CN¹²⁺ at a bond length of 0.25: a two-sided bound from Temple's inequality, and the terms that raise the lower bound

An electron moves around two fixed nuclei on the z axis: A, of charge 7, at z = −0.125, and B, of charge 6, at z = 0.125. Its distances are a from A and b from B. E is the ground-state energy. In atomic units, without the constant Coulomb energy between A and B,
  H = −∇²/2 + V, with V = −7/a − 6/b.
The task is to bound E from both sides, without a basis set. Proved bounds are rounded outwards at each step, starting from unrounded values. The window and the final percentages come from the printed energies, and a number after “at most” is rounded up.

The configurations are |a − b| ≤ 0.25 ≤ a + b. Let c = (a² + b² − 0.0625)/(2ab), the cosine of the angle between the directions to A and B. The lowest state is unique and has no nodes, so it is a function of a and b. With Δ = ∇²,
  |∇a|² = 1, |∇b|² = 1, ∇a·∇b = c, Δa = 2/a, Δb = 2/b.

Let E₁ be the next level among states of this form, or the start of their continuum if there is none. On these states (H − E)(H − E₁) ≥ 0, as no level lies between. For a trial state with mean ⟨H⟩ < E₁ and variance σ² = ⟨H²⟩ − ⟨H⟩², that gives
  ⟨H⟩ − σ²/(E₁ − ⟨H⟩) ≤ E ≤ ⟨H⟩ (Temple's inequality).
E₁ may be replaced by a proved lower bound that is still above ⟨H⟩, but not by a variational estimate, which is too high. So first bound E₁ from below.

Give the nuclei shares κ₁ and κ₂ of the kinetic energy, with κ₁ + κ₂ = 1. The two parts are hydrogen-like, with levels −49/(2κ₁n²) and −18/(κ₂n²) for n ≥ 1. At the best split, these add up to −(7/n₁ + 6/n₂)²/2. By Weyl's inequality, n₁ = n₂ = 1 bounds the lowest level, and n₁ = 2, n₂ = 1 the second. This proves E₁ ≥ −45.125.

That argument ignores how much the two nuclei's lowest orbitals overlap. The Birman–Schwinger principle uses it. Let T = (k² − ∇²)/2. The eigenvalues of T⁻¹(1/a) are 1/(kn) for n ≥ 1, and the largest belongs to the Sturmian exp(−ka). So in the inner product ⟨f|T|g⟩,
  kT⁻¹(7/a + 6/b) ≤ 13/2 + (7Π₁ + 6Π₂)/2,
where Π₁ and Π₂ project on the two nuclei's Sturmians. Their overlap is O = (1 + w) exp(−w), with w = 0.25k, so the second largest eigenvalue of 7Π₁ + 6Π₂ is Λ = 6.5 − √(0.25 + 42O²). At most one level lies below −k²/2 if 13/2 + Λ/2 ≤ k. Iterate, working from unrounded values and rounding k up:
  k | O | Λ | 13/2 + Λ/2
  9.5 | 0.3139 | 4.4050 | 8.7025
  8.71 | 0.3601 | 4.1134 | 8.5567
  8.56 | 0.3694 | 4.0541 | 8.5271
  8.53 | 0.3713 | 4.0421 | 8.5211
The condition holds at k = 8.53, which proves E₁ ≥ −36.4.

The better of these is E₁ ≥ −36.4. Now take ψ = P exp(−S). For any function g,
  H(g exp(−S)) = (Wg + ∇S·∇g − Δg/2) exp(−S), with W = V + ΔS/2 − |∇S|²/2.
The variance is the mean square of Hψ/ψ − ⟨H⟩, the deviation of the local energy. Each round shows how much of it lies in a few regions, but chooses its term by scanning a fixed list of 15 terms for P and 3 for S, with S limited to three terms in all. A constant in a denominator is tried at two values, and the better is used. Terms are ranked by the lower bound that they give. The best term, one of the next four, the one with the lowest ⟨H⟩ and a few drawn at random are shortlisted and optimized more thoroughly, and the best of them is kept. A large variational calculation, which is no part of the proof, is done first to set the regions and the constants, to measure gains and to judge when to stop.
The tables below are only computed. Those of the shortlists use unrounded values, and leave out near-ties with the best. For each state that is kept, P is optimized again after S is rounded, and ⟨H⟩ and σ² are enclosed by quadrature with rigorous error bounds.

Start with S = 6.8a + 2b and P = 1. The local energy is
  W = −0.2/a − 4/b − 25.12 − 13.6c,
so its mean and variance follow from those of its terms, which are shown rounded:
  term | mean | covariances with the terms so far
  1/a | 7.537 | 52.78
  1/b | 4.505 | −0.84, 10.22
  c | 0.3684 | −1.006, −0.741, 0.2514
Then ⟨H⟩ ≈ −49.658 and σ² ≤ 125. Temple's correction is at most 125/13.2 ≤ 9.47, which proves −59.13 ≤ E ≤ −49.65.

Round 1. Of four regions, which may overlap, those with the most variance are:
  region | probability | share of σ² | mean deviation there
  a < 0.08 | 12% | 4% | 3.0
  b < 0.1 | 4% | 82% | −36
  c < −0.6 | 6% | 17% | 3
With S = αa + βb, some shortlisted terms for P have these values of ∇S·∇g − Δg/2:
  g = 1/(0.1 + a): 1/(a(0.1 + a)²) − α/(0.1 + a)² − βc/(0.1 + a)² − 1/(0.1 + a)³
  g = (a − b)⁴: −4(a − b)³/a + 4(a − b)³/b + 12(a − b)²(c − 1) + 4α(1 − c)(a − b)³ + 4β(a − b)³(c − 1)
  g = (a − b)⁶: −6(a − b)⁵/a + 6(a − b)⁵/b + 30(a − b)⁴(c − 1) + 6α(1 − c)(a − b)⁵ + 6β(a − b)⁵(c − 1)
With all the parameters optimized again for each shortlisted term:
  term | its coefficient | ⟨H⟩ | σ² | lower bound
  1/(0.1 + a) in P | 0.14 | −49.2326 | 96.3 | −56.74
  (a − b)⁴ in P | 40 | −51.0686 | 45.5 | −54.17
  (a − b)⁶ in P | 380 | −50.8905 | 76.3 | −56.15
  (a − b)²/(a + b) in P | 1.0 | −51.0904 | 19.3 | −52.40
  (a − b)² in S | −4.1 | −51.2682 | 2.20 | −51.416
Keep (a − b)² in S. Rounded, S = 5.1a + 4b − 4.1(a − b)² and P = 1.
Then ⟨H⟩ ≈ −51.2649 and σ² ≤ 2.27. Temple's correction is at most 2.27/14.8 ≤ 0.154, which proves −51.419 ≤ E ≤ −51.264.

Round 2. Of four regions, which may overlap, those with the most variance are:
  region | probability | share of σ² | mean deviation there
  a < 0.08 | 9% | 24% | −1.8
  a > 0.4 | 6% | 21% | 2.5
  c < −0.6 | 7% | 13% | 1.3
With S = αa + βb + γ(a − b)², some shortlisted terms for P have these values of ∇S·∇g − Δg/2:
  g = 1/(0.5 + b)²: 2/(b(0.5 + b)³) − 2β/(0.5 + b)³ + 4γ(1 − c)(a − b)/(0.5 + b)³ − 2αc/(0.5 + b)³ − 3/(0.5 + b)⁴
  g = (a − b)⁶: −6(a − b)⁵/a + 6(a − b)⁵/b + 30(a − b)⁴(c − 1) + 6α(1 − c)(a − b)⁵ + 6β(a − b)⁵(c − 1) + 24γ(1 − c)(a − b)⁶
  g = 1/(1 + a + b): 1/(a(1 + a + b)²) + 1/(b(1 + a + b)²) − α(1 + c)/(1 + a + b)² − β(1 + c)/(1 + a + b)² − 2(1 + c)/(1 + a + b)³
  g = 1/(0.1 + a): 1/(a(0.1 + a)²) − α/(0.1 + a)² + 2γ(a − b)(c − 1)/(0.1 + a)² − βc/(0.1 + a)² − 1/(0.1 + a)³
With all the parameters optimized again for each shortlisted term:
  term | its coefficient | ⟨H⟩ | σ² | lower bound
  1/(0.5 + b)² in P | −0.029 | −51.2616 | 1.98 | −51.395
  (a − b)⁶ in P | −37 | −51.2708 | 1.78 | −51.390
  1/(1 + a + b) in P | −0.51 | −51.2907 | 0.766 | −51.342
  1/(0.1 + a) in P | −0.0051 | −51.2826 | 1.29 | −51.369
  a(a − b)² in P | 2.1 | −51.2751 | 1.62 | −51.384
Keep 1/(1 + a + b) in P. Rounded, S = 5.57a + 4.47b − 4.16(a − b)² and P = 1 − 0.5/(1 + a + b).
Then ⟨H⟩ ≈ −51.29039 and σ² ≤ 0.787. Temple's correction is at most 0.787/14.8 ≤ 0.0532, which proves −51.3436 ≤ E ≤ −51.2903.

Round 3. Of four regions, which may overlap, those with the most variance are:
  region | probability | share of σ² | mean deviation there
  a < 0.08 | 9% | 47% | −1.1
  b < 0.1 | 10% | 9% | 0.46
  c < −0.6 | 7% | 26% | 0.5
With S = αa + βb + γ(a − b)², some shortlisted terms for P have these values of ∇S·∇g − Δg/2:
  g = ab: −a/b − b/a − c + αb + βa + 2γa(a − b)(c − 1) + 2γb(1 − c)(a − b) + αac + βbc
  g = (a − b)⁴: −4(a − b)³/a + 4(a − b)³/b + 12(a − b)²(c − 1) + 4α(1 − c)(a − b)³ + 4β(a − b)³(c − 1) + 16γ(1 − c)(a − b)⁴
  g = 1/(a + b): 1/(a(a + b)²) + 1/(b(a + b)²) − α(1 + c)/(a + b)² − β(1 + c)/(a + b)² − 2(1 + c)/(a + b)³
With all the parameters optimized again for each shortlisted term:
  term | its coefficient | ⟨H⟩ | σ² | lower bound
  a(a − b)² in P | 1.2 | −51.29531 | 0.299 | −51.3154
  ab in P | 1.1 | −51.29107 | 0.745 | −51.3411
  (a − b)⁴ in P | −2.3 | −51.29218 | 0.401 | −51.3191
  1/(a + b) in P | no gain (meaning under about 1% of what is left to gain)
Keep a(a − b)² in P. Rounded, S = 5.7a + 4.36b − 3.95(a − b)² and P = 1 − 0.5/(1 + a + b) + 1.1a(a − b)².
Then ⟨H⟩ ≈ −51.29529 and σ² ≤ 0.303. Temple's correction is at most 0.303/14.8 ≤ 0.0205, which proves −51.3158 ≤ E ≤ −51.2952.

Round 4. Of four regions, which may overlap, those with the most variance are:
  region | probability | share of σ² | mean deviation there
  a < 0.08 | 9% | 25% | −0.31
  b < 0.1 | 9% | 27% | −0.43
  c < −0.6 | 7% | 28% | 0.3
With S = αa + βb + γ(a − b)², some shortlisted terms for P have these values of ∇S·∇g − Δg/2:
  g = 1/(0.1 + b)³: 3/(b(0.1 + b)⁴) − 3β/(0.1 + b)⁴ + 6γ(1 − c)(a − b)/(0.1 + b)⁴ − 3αc/(0.1 + b)⁴ − 6/(0.1 + b)⁵
  g = 1/(0.2 + a + b): 1/(a(0.2 + a + b)²) + 1/(b(0.2 + a + b)²) − α(1 + c)/(0.2 + a + b)² − β(1 + c)/(0.2 + a + b)² − 2(1 + c)/(0.2 + a + b)³
With all the parameters optimized again for each shortlisted term:
  term | its coefficient | ⟨H⟩ | σ² | lower bound
  1/(0.1 + b)³ in P | −0.0000017 | −51.29531 | 0.288 | −51.3146
  (a − b)⁶ in P | −16 | −51.29565 | 0.109 | −51.3030
  1/(0.2 + a + b) in P | no gain
  (a − b)⁴ in P | −2.0 | −51.29562 | 0.0790 | −51.3009
  (a − b)²/(a + b) in P | 0.028 | −51.29532 | 0.273 | −51.3137
Keep (a − b)⁴ in P, although (a − b)⁶ in P gives a lower ⟨H⟩. Rounded, S = 5.66a + 4.36b − 4.26(a − b)² and P = 1 − 0.484/(1 + a + b) + 0.95a(a − b)² − 2(a − b)⁴.
Then ⟨H⟩ ≈ −51.295654 and σ² ≤ 0.0800. Temple's correction is at most 0.0800/14.8 ≤ 0.00541, which proves −51.30107 ≤ E ≤ −51.29565.

Round 5. Of four regions, which may overlap, those with the most variance are:
  region | probability | share of σ² | mean deviation there
  a < 0.08 | 9% | 13% | 0.03
  b < 0.1 | 9% | 13% | 0.13
  c < −0.6 | 7% | 17% | 0.31
With S = αa + βb + γ(a − b)², some shortlisted terms for P have these values of ∇S·∇g − Δg/2:
  g = b: −1/b + β + 2γ(a − b)(c − 1) + αc
With all the parameters optimized again for each shortlisted term:
  term | its coefficient | ⟨H⟩ | σ² | lower bound
  (a − b)²/(a + b) in P | 0.035 | −51.296071 | 0.0276 | −51.29792
  1/(0.1 + a) in P | 0.00060 | −51.295523 | 0.0668 | −51.30001
  1/(0.2 + a + b) in P | no gain
  b in P | 0.13 | −51.295463 | 0.0758 | −51.30055
  ab in P | −0.10 | −51.295592 | 0.0782 | −51.30084
Keep (a − b)²/(a + b) in P. Rounded, S = 5.7a + 4.38b − 4.03(a − b)² and P = 1 − 0.518/(1 + a + b) + 1.03a(a − b)² − 2(a − b)⁴ + 0.034(a − b)²/(a + b).
Then ⟨H⟩ ≈ −51.296065 and σ² ≤ 0.0280. Temple's correction is at most 0.0280/14.8 ≤ 0.00190, which proves −51.29797 ≤ E ≤ −51.29606.

Round 6. Of four regions, which may overlap, those with the most variance are:
  region | probability | share of σ² | mean deviation there
  a < 0.08 | 9% | 12% | −0.02
  b < 0.1 | 9% | 15% | −0.05
  a > 0.4 | 5% | 13% | −0.11
With S = αa + βb + γ(a − b)², some shortlisted terms for P have these values of ∇S·∇g − Δg/2:
  g = 1/(0.5 + a): 1/(a(0.5 + a)²) − α/(0.5 + a)² + 2γ(a − b)(c − 1)/(0.5 + a)² − βc/(0.5 + a)² − 1/(0.5 + a)³
  g = b²: −3 + 2βb + 4γb(a − b)(c − 1) + 2αbc
With all the parameters optimized again for each shortlisted term:
  term | its coefficient | ⟨H⟩ | σ² | lower bound
  ab in P | 0.20 | −51.296129 | 0.0245 | −51.29777
  1/(a + b) in P | −0.0026 | −51.296151 | 0.0204 | −51.29752
  b in P | 0.094 | −51.296067 | 0.0246 | −51.29772
  1/(0.5 + a) in P | 0.0086 | −51.296070 | 0.0252 | −51.29776
  b² in P | −0.021 | −51.296078 | 0.0271 | −51.29790
  1/(0.1 + b)³ in P | −0.0000012 | −51.296098 | 0.0239 | −51.29770
  (a − b)⁶ in P | 3.1 | −51.296067 | 0.0269 | −51.29788
Keep 1/(a + b) in P. Rounded, S = 5.66a + 4.34b − 4(a − b)² and P = 1 − 0.46/(1 + a + b) + 1.1a(a − b)² − 2.2(a − b)⁴ + 0.042(a − b)²/(a + b) − 0.00252/(a + b).
Then ⟨H⟩ ≈ −51.296145 and σ² ≤ 0.0210. Temple's correction is at most 0.0210/14.8 ≤ 0.00142, which proves −51.29757 ≤ E ≤ −51.29614.
In one more round, the best term closes less than a fifth of the gap from the last table's best bound to the large calculation's E, so stop here.

The window is 0.0014 wide, at most 2.8×10⁻⁵ of the binding energy below the continuum at 0. The large variational calculation gives E ≈ −51.29634 and E₁ ≤ −26.5 (computed). So 86% of the window lies below E, and a better bound on E₁ could cut Temple's correction by at most 40%.